Ground-state bootstrap of a soft mode with three components

On the whole of ℝ³, with ħ = 1, H = ½(p_x² + p_y² + p_z²) + V and
  V = 3(x² + y² + z²) − 0.25(x² + y² + z²)² + 0.1(x² + y² + z²)³ − 2(x + y + z).
Bound the ground energy E₀ on both sides.

Bounds, including derived ones, are rounded outwards (lower ones down, upper ones up). Widths, growth factors and percentages come from the printed numbers, and keep two significant digits.

Expanded, V = 0.1x⁶ + 0.3x⁴y² + 0.3x⁴z² + 0.3x²y⁴ + 0.6x²y²z² + 0.3x²z⁴ + 0.1y⁶ + 0.3y⁴z² + 0.3y²z⁴ + 0.1z⁶ − 0.25x⁴ − 0.5x²y² − 0.5x²z² − 0.25y⁴ − 0.5y²z² − 0.25z⁴ + 3x² + 3y² + 3z² − 2x − 2y − 2z. The ground state is invariant under (y, z) → (z, y) and (x, y) → (y, x). The partial derivatives of V are
  V_x = 0.6x⁵ + 1.2x³y² + 1.2x³z² + 0.6xy⁴ + 1.2xy²z² + 0.6xz⁴ − x³ − xy² − xz² + 6x − 2
  V_y = 0.6x⁴y + 1.2x²y³ + 1.2x²yz² + 0.6y⁵ + 1.2y³z² + 0.6yz⁴ − x²y − y³ − yz² + 6y − 2
  V_z = 0.6x⁴z + 1.2x²y²z + 1.2x²z³ + 0.6y⁴z + 1.2y²z³ + 0.6z⁵ − x²z − y²z − z³ + 6z − 2
Stationarity, ⟨[H, O]⟩ = 0, gives
  O = xp_x: ⟨p_x²⟩ = 0.6⟨x⁶⟩ + 1.2⟨x⁴y²⟩ + 1.2⟨x⁴z²⟩ + 0.6⟨x²y⁴⟩ + 1.2⟨x²y²z²⟩ + 0.6⟨x²z⁴⟩ − ⟨x⁴⟩ − ⟨x²y²⟩ − ⟨x²z²⟩ + 6⟨x²⟩ − 2⟨x⟩
  O = p_x: 0.6⟨x⁵⟩ + 1.2⟨x³y²⟩ + 1.2⟨x³z²⟩ + 0.6⟨xy⁴⟩ + 1.2⟨xy²z²⟩ + 0.6⟨xz⁴⟩ − ⟨x³⟩ − ⟨xy²⟩ − ⟨xz²⟩ + 6⟨x⟩ − 2 = 0
So E₀ = ⟨ε⟩, with ε = 0.4x⁶ + 1.2x⁴y² + 1.2x⁴z² + 1.2x²y⁴ + 2.4x²y²z² + 1.2x²z⁴ + 0.4y⁶ + 1.2y⁴z² + 1.2y²z⁴ + 0.4z⁶ − 0.75x⁴ − 1.5x²y² − 1.5x²z² − 0.75y⁴ − 1.5y²z² − 0.75z⁴ + 6x² + 6y² + 6z² − 3x − 3y − 3z.

Every state has ⟨O†O⟩ ≥ 0, and the ground state also has ⟨O†[H, O]⟩ ≥ 0, as O cannot lower its energy.

Give weight 1 to x, y and z and weight 3 to each momentum. Both conditions, for all O up to a total weight, and stationarity, for products of two such O, form a semidefinite program in the moments. Its least and greatest ⟨H⟩ bound E₀, and its duals are checked exactly. The width between the bounds is relative to the zero-point energy, E₀ − min V ≈ 3.62.

constraints | free moments | lower | upper | width | seconds
⟨V⟩ with position moments only | 22 | −1.0264 | none | — | 0.03
weight 3, without ⟨O†[H, O]⟩ ≥ 0 | 21 | 2.542 | none | — | 0.05
weight 3 (23 operators) | 28 | 2.542 | 2.72 | 0.049 | 0.1
weight 4 (47 operators) | 62 | 2.5956 | 2.6014 | 0.0016 | 0.8
weight 5 (86 operators) | 114 | 2.597118 | 2.597263 | 4.0×10⁻⁵ | 6
weight 6 (150 operators) | 183 | 2.59716755 | 2.59716843 | 2.4×10⁻⁷ | 37

Trial states give E₀ ≤ 2.6007 (Hartree product) and E₀ ≤ 2.59716765 (24 oscillator states a variable). The bootstrap's upper bound passes the first at weight 5.

With constraints left out at weight 4, each bound's distance from the opposite end of the best interval, [2.59716755, 2.59716765], grows by the factor in brackets:

restriction | lower | upper
momenta appear in no product | 2.573 (×15) | 2.685 (×21)
no O above weight 3 mixes variables | 2.574 (×15) | 2.658 (×14)
no O above weight 3 mixes three variables | 2.5954 (×1.1) | 2.6022 (×1.2)
⟨O†O⟩ only without momenta | 1.14 (×930) | 2.653 (×13)
⟨O†[H, O]⟩ ≥ 0 only to weight 3, stationarity kept | 2.5876 (×6.1) | 2.611 (×3.3)

The same constraints bound other means. The further columns are uncertified.

mean of | certified at weight 4 | a loose optimum at weight 3, without ⟨O†[H, O]⟩ ≥ 0 | Hartree product state
x | [0.32941, 0.33038] | 0.34 | 0.33
x² | [0.3087, 0.3099] | 0.32 | 0.31
xy | [0.10584, 0.10675] | 0.11 | 0.11
x⁴ | [0.2563, 0.2602] | 0.28 | 0.25
p_x² | [1.2499, 1.2527] | 1.22 | 1.25

The covariance of x and y is in [−0.0034, −0.0017], so they are anticorrelated. A Gaussian with variances 0.2, 0.2 and 0.2, centred at (0.33, 0.33, 0.33), gives E₀ ≤ 2.60460, above the best upper bound by 0.21% of the zero-point energy. The harmonic approximation min V + ½Σω, with min V ≈ −1.0263 and ω ≈ 2.303, 2.390, 2.390, gives 2.5152, which is provably too low.